Effective mass along ∇x from the ground state's density, in a face-centred cubic lattice with space group F23

In the infinite continuum, H = −∇² + (∇²√ρ)/√ρ has ground state √ρ, where

ρ = 1 + 0.6 C₁ − 0.3 C₂ − 0.1 C₃ + 0.06 C₄
C₁ = cos x cos y cos z
C₂ = sin x sin y sin z
C₃ = cos 2x + cos 2y + cos 2z
C₄ = cos(4x + 2y) + cos(4x − 2y) + cyclic

For small k along ∇x the lowest band is φ|k|². Bound φ = m/m*, which is also a mean-field condensate's superfluid fraction at this density. “+ cyclic” adds the two images, under x → y → z → x, of all the terms before it in its sum.

Bounds are rounded outwards (lower ones down, upper ones up). Percentages come from the printed numbers.

For periodic u, the state √ρ exp(iκ(x + u)) has energy κ²J, where J = ⟨ρ|∇(x + u)|²⟩ is a mean over the cell. The best u is exact to order κ², so φ = min J. Subdividing the cell proves 0.29 ≤ ρ ≤ 1.67, so φ ≥ 0.29. By Cauchy–Schwarz, any conserved current also gives a lower bound. A uniform one gives φ ≥ 1/⟨1/ρ⟩ ≥ 0.87, and straight streamlines (Leggett) the mean of each line's harmonic mean, φ ≥ 0.91. At fixed x, ρ averages to 1 − 0.1 cos 2x, so the best u(x) gives the harmonic mean of that, φ ≤ 0.995.

Any u has a residual r = ∇·ρ∇(x + u), and correcting it would lower J by exactly ⟨r (−∇·ρ∇)⁻¹ r⟩. Replacing ρ there by its extremes puts the minimum between J − R/0.29 and J − R/1.67, where R = ⟨r (−∇²)⁻¹ r⟩. These 38 waves are needed, with −∇²f = tf:

wave | t | mean square
f₁ = cos x sin y sin z | 3 | 1/8
f₂ = sin x cos y cos z | 3 | 1/8
f₃ = sin 2x | 4 | 1/2
f₄ = sin 4x cos 2y | 20 | 1/4
f₅ = sin 2x cos 4z | 20 | 1/4
f₆ = sin 2x cos 2y | 8 | 1/4
f₇ = sin 2x cos 2z | 8 | 1/4
f₈ = sin 2y sin 2z | 8 | 1/4
f₉ = cos 3x sin y sin z | 11 | 1/8
f₁₀ = sin 3x cos y cos z | 11 | 1/8
f₁₁ = cos x sin 3y sin z | 11 | 1/8
f₁₂ = sin x cos 3y cos z | 11 | 1/8
f₁₃ = cos x sin y sin 3z | 11 | 1/8
f₁₄ = sin x cos y cos 3z | 11 | 1/8
f₁₅ = cos 2x sin 2y sin 2z | 12 | 1/8
f₁₆ = sin 2x cos 2y cos 2z | 12 | 1/8
f₁₇ = sin 4x | 16 | 1/2
f₁₈ = cos 3x sin 3y sin z | 19 | 1/8
f₁₉ = sin 3x cos 3y cos z | 19 | 1/8
f₂₀ = cos 3x sin y sin 3z | 19 | 1/8
f₂₁ = sin 3x cos y cos 3z | 19 | 1/8
f₂₂ = cos x sin 3y sin 3z | 19 | 1/8
f₂₃ = sin x cos 3y cos 3z | 19 | 1/8
f₂₄ = sin 2x cos 4y cos 2z | 24 | 1/8
f₂₅ = cos 5x sin y sin z | 27 | 1/8
f₂₆ = sin 5x cos y cos z | 27 | 1/8
f₂₇ = cos x sin 5y sin z | 27 | 1/8
f₂₈ = sin x cos 5y cos z | 27 | 1/8
f₂₉ = cos x sin y sin 5z | 27 | 1/8
f₃₀ = sin x cos y cos 5z | 27 | 1/8
f₃₁ = sin 4x cos 4z | 32 | 1/4
f₃₂ = cos 5x sin 3y sin z | 35 | 1/8
f₃₃ = sin 5x cos 3y cos z | 35 | 1/8
f₃₄ = cos 3x sin y sin 5z | 35 | 1/8
f₃₅ = sin 3x cos y cos 5z | 35 | 1/8
f₃₆ = cos x sin 5y sin 3z | 35 | 1/8
f₃₇ = sin x cos 5y cos 3z | 35 | 1/8
f₃₈ = sin 6x cos 2y | 40 | 1/4

∇x·∇C₁ = −f₂, ∇x·∇C₂ = f₁, ∇x·∇C₃ = −2 f₃ and ∇x·∇C₄ = −8 f₄ − 4 f₅. So u = 0 has r = −0.3 f₁ − 0.6 f₂ + 0.2 f₃ − 0.48 f₄ − 0.24 f₅ and R = 0.3²×(1/8)/3 + 0.6²×(1/8)/3 + 0.2²×(1/2)/4 + 0.48²×(1/4)/20 + 0.24²×(1/4)/20 ≈ 0.02735, giving 0.905 ≤ φ ≤ 0.984, which gains nothing from below. Next vary u in f₁, f₂ and f₃.

−∇·(C₁∇f₁) = (1/2) f₈ + (3/4) f₁₅
−∇·(C₂∇f₁) = (1/4) f₃ − (1/2) f₆ − (1/2) f₇ + (3/4) f₁₆
−∇·(C₃∇f₁) = −(1/2) f₁ + (5/2) f₉ + (5/2) f₁₁ + (5/2) f₁₃
−∇·(C₄∇f₁) = (3/2) f₉ − (3/2) f₁₁ + (3/2) f₁₃ + (1/2) f₁₈ − (1/2) f₂₀ − (1/2) f₂₂ − (5/2) f₂₅ − (5/2) f₂₇ + (5/2) f₂₉ + (9/2) f₃₂ + (9/2) f₃₄ + (9/2) f₃₆
−∇·(C₁∇f₂) = (1/4) f₃ + (1/2) f₆ + (1/2) f₇ + (3/4) f₁₆
−∇·(C₂∇f₂) = (1/2) f₈ − (3/4) f₁₅
−∇·(C₃∇f₂) = (1/2) f₂ + (5/2) f₁₀ + (5/2) f₁₂ + (5/2) f₁₄
−∇·(C₄∇f₂) = (3/2) f₁₀ − (3/2) f₁₂ + (3/2) f₁₄ − (1/2) f₁₉ + (1/2) f₂₁ + (1/2) f₂₃ + (5/2) f₂₆ + (5/2) f₂₈ − (5/2) f₃₀ + (9/2) f₃₃ + (9/2) f₃₅ + (9/2) f₃₇
−∇·(C₁∇f₃) = f₂ + 3 f₁₀
−∇·(C₂∇f₃) = f₁ − 3 f₉
−∇·(C₃∇f₃) = 4 f₆ + 4 f₇ + 4 f₁₇
−∇·(C₄∇f₃) = 4 f₆ + 8 f₂₄ + 8 f₃₁ + 12 f₃₈

With coefficients c₁, c₂ and c₃, J = 1 + 0.075 c₁ + 0.15 c₂ − 0.2 c₃ + 0.38125 c₁² − 0.075 c₁c₃ + 0.36875 c₂² + 0.15 c₂c₃ + 2 c₃². Near its minimum, u = −0.09 f₁ − 0.21 f₂ + 0.06 f₃ has J ≈ 0.9748 and
r = −0.0075 f₁ − 0.0165 f₂ − 0.01525 f₃ − 0.48 f₄ − 0.24 f₅ + 0.0861 f₆ + 0.1005 f₇ − 0.0045 f₈ − 0.0684 f₉ − 0.1416 f₁₀ − 0.0306 f₁₁ − 0.0714 f₁₂ − 0.0144 f₁₃ − 0.0336 f₁₄ + 0.08775 f₁₅ + 0.07425 f₁₆ + 0.024 f₁₇ + 0.0027 f₁₈ − 0.0063 f₁₉ − 0.0027 f₂₀ + 0.0063 f₂₁ − 0.0027 f₂₂ + 0.0063 f₂₃ − 0.0288 f₂₄ − 0.0135 f₂₅ + 0.0315 f₂₆ − 0.0135 f₂₇ + 0.0315 f₂₈ + 0.0135 f₂₉ − 0.0315 f₃₀ − 0.0288 f₃₁ + 0.0243 f₃₂ + 0.0567 f₃₃ + 0.0243 f₃₄ + 0.0567 f₃₅ + 0.0243 f₃₆ + 0.0567 f₃₇ − 0.0432 f₃₈.
Then R ≈ 0.00479 (its largest parts being 60% from f₄, 15% from f₅ and 6.6% from f₇), so 0.958 ≤ φ ≤ 0.972. The best u has the symmetry of ∇x·∇ρ, and all such waves up to a cutoff give:

symmetrized waves in u | J ≤ | φ ≥ | φ ≤ | width/(1 − φ) | time
27 with t ≤ 20 | 0.97017 | 0.96913 | 0.96999 | 2.8% | 1 ms
63 with t ≤ 36 | 0.96989 | 0.96949 | 0.96982 | 1.1% | 1 ms
150 with t ≤ 68 | 0.969748 | 0.969721 | 0.969743 | 0.073% | 3 ms
308 with t ≤ 108 | 0.9697385 | 0.9697352 | 0.9697379 | 0.0089% | 7 ms

So 1.0312064 ≤ m*/m ≤ 1.0312094. Second order in ρ − 1 gives 1 − 0.02735, which is provably too high, by about 9.6% of 1 − φ.

Changing the modulation gives:

ρ | second order | certified φ
1 + 0.3 C₁ − 0.15 C₂ − 0.05 C₃ + 0.03 C₄ | 0.9932 | [0.9929, 0.9930]
1 − 0.3 C₁ + 0.15 C₂ + 0.05 C₃ − 0.03 C₄ | 0.9932 | [0.9932, 0.9933]
1 − 0.3 C₂ − 0.1 C₃ + 0.06 C₄ | 0.9877 | [0.9878, 0.9879]
1 + 0.6 C₁ − 0.1 C₃ + 0.06 C₄ | 0.9764 | [0.9732, 0.9733]
1 + 0.6 C₁ − 0.3 C₂ + 0.06 C₄ | 0.9777 | [0.9767, 0.9768]
1 + 0.6 C₁ − 0.3 C₂ − 0.1 C₃ | 0.9763 | [0.9729, 0.9730]